Classical spins with compass terms on the bcc lattice, with J₁, J₂, K₂ and J₃

The infinite bcc lattice consists of the integer points (x, y, z) with all three coordinates even or all odd, with metric R² = x² + y² + z². Each site has a classical unit vector S in three dimensions, and each pair of class 1 has the energy J₁ S·S′, each pair of class 2 has the energy J₂ S·S′ + K₂(n·S)(n·S′) and each pair of class 3 has the energy J₃ S·S′. For the separation (x, y, z) from S to S′, n is the shortest integer vector along it.

class | R² | example | pairs per site
1 | 3 | (0,0,0) to (1,1,1) | 4
2 | 4 | (0,0,0) to (2,0,0) | 3
3 | 8 | (0,0,0) to (2,2,0) | 6

Bound the ground-state energy per site, E₀, for (J₁, J₂, K₂, J₃) = (−3, 1, 3, 2), (1, 2, −2, 1), (3, −2, −2, 1) and (−3, 1, −2, 2).

Decimal bounds are rounded outwards (lower ones down, upper ones up). Gaps come from the printed bounds.

The Luttinger–Tisza method relaxes |S| = 1 on every site to ⟨|S|²⟩ = 1 on average. The energy is then a quadratic form in Fourier modes, so E₀ ≥ min λ(k), where λ is the lowest eigenvalue of Λ = ½ Σ M e^(ik·r), summed over the separations r, with M the matrix of a bond S·MS′. Here k·r = ux + vy + wz. The nonzero upper entries are
Λ(x,x) = 4J₁ cos u cos v cos w + J₂(cos 2u + cos 2v + cos 2w) + K₂ cos 2u + 2J₃(cos 2u cos 2v + cos 2u cos 2w + cos 2v cos 2w)
Λ(y,y) = 4J₁ cos u cos v cos w + J₂(cos 2u + cos 2v + cos 2w) + K₂ cos 2v + 2J₃(cos 2u cos 2v + cos 2u cos 2w + cos 2v cos 2w)
Λ(z,z) = 4J₁ cos u cos v cos w + J₂(cos 2u + cos 2v + cos 2w) + K₂ cos 2w + 2J₃(cos 2u cos 2v + cos 2u cos 2w + cos 2v cos 2w)

Symmetric points of the zone, with some exact eigenvalues, are:
k₁ = (0°, 0°, 0°): 4J₁ + 3J₂ + K₂ + 6J₃ (×3)
k₂ = (180°, 0°, 0°): 3J₂ + K₂ + 6J₃ − 4J₁ (×3)
k₃ = (90°, 90°, 0°): −J₂ − K₂ − 2J₃ (×2), K₂ − J₂ − 2J₃
k₄ = (90°, 90°, 90°): 6J₃ − 3J₂ − K₂ (×3)

For (−3, 1, 3, 2), the largest singular value of M is 3 in class 1, 4 in class 2 and 2 in class 3, so term by term E₀ ≥ −4·3 − 3·4 − 6·2 = −36.
In floating point, λ = 6, 30, −8, 6 at the symmetric points. The least found is −33/4, at k = (75.5°, 60°, 0°). A grid of N steps along each reciprocal period misses at most B(2π/N)²/8, where B sums bounds on Λ's second derivatives in those phases. With B = 81, the grids N = 8, 64, 8192 (refined only where needed, in interval arithmetic) have the least λ = −8, −8.24842, −33/4, and so prove E₀ ≥ −14.3, −8.347, −8.2501, in 4 s. The eigenvector there is linearly polarized.
Coplanar spins, optimized in the 7-site cell with periods (1,1,1), (1,−1,1), (−7,1,7) (directions not listed), have energies per site, coupling by coupling, of (−0.5942, −0.8019, −2.7029, −3.9608) and E ≤ −8.0598. Coplanar spins at azimuth k·r on the site at r, with k = (104.5°, 104.5°, 0°), all at polar angle 90° (as whenever none is given), turning right-handedly about (0,0,1) and averaged over a common phase, have energies (−0.752282, −0.749239, −2.623859, −3.937119) and E ≤ −8.0624. So −8.2501 ≤ E₀ ≤ −8.0624. Relative to the size of the upper bound, the gaps were 347% (terms) and 2.3% (Luttinger–Tisza).

For (1, 2, −2, 1), the largest singular value of M is 1 in class 1, 2 in class 2 and 1 in class 3, so term by term E₀ ≥ −4·1 − 3·2 − 6·1 = −16.
Here λ = 14, 6, −6, 2 at the symmetric points. The least found is −6, at k₃. With B = 42, the grids N = 8, 64, 8192 each have the least λ = −6, and so prove E₀ ≥ −9.3, −6.051, −6.0001, in 0.8 s.
Collinear spins with periods (1,1,1), (1,−1,1), (2,0,−2), pointing along [0,−1,0] at (0,0,0); [0,1,0] at (2,0,0), have energies (0, −2, −2, −2) and E = −6. So −6.0001 ≤ E₀ ≤ −6. The gaps were 167% (terms) and 0.0017% (Luttinger–Tisza, all from the grid and rounding).

For (3, −2, −2, 1), the largest singular value of M is 3 in class 1, 4 in class 2 and 1 in class 3, so term by term E₀ ≥ −4·3 − 3·4 − 6·1 = −30.
Here λ = 10, −14, −2, 14 at the symmetric points. The least found is −14, at k₂. With B = 60, the grids N = 8, 64, 8192 each have the least λ = −14, and so prove E₀ ≥ −18.7, −14.073, −14.0001, in 0.3 s.
Collinear spins with periods (2,0,0), (0,2,0), (0,0,2), pointing along [1,0,0] at (0,0,0); [−1,0,0] at (1,1,1), have energies (−12, −6, −2, 6) and E = −14. So −14.0001 ≤ E₀ ≤ −14. The gaps were 114% (terms) and 0.00071% (Luttinger–Tisza, all from the grid and rounding).

For (−3, 1, −2, 2), the largest singular value of M is 3 in class 1, 1 in class 2 and 2 in class 3, so term by term E₀ ≥ −4·3 − 3·1 − 6·2 = −27.
Here λ = 1, 25, −7, 11 at the symmetric points. The least found is −8, at k = (60°, 60°, 0°). With B = 72, the grids N = 8, 64, 8192 have the least λ = −7.8284, −7.9967, −8.0000, and so prove E₀ ≥ −13.4, −8.084, −8.0001, in 2 s. The eigenvector there is linearly polarized.
Noncoplanar spins, optimized in the 27-site cell with periods (3,3,3), (3,−3,3), (−3,3,3) (directions not listed), have energies (−3.01517, 0.01158, −1.91887, −2.93779) and E ≤ −7.8602. So −8.0001 ≤ E₀ ≤ −7.8602. The gaps were 244% (terms) and 1.8% (Luttinger–Tisza).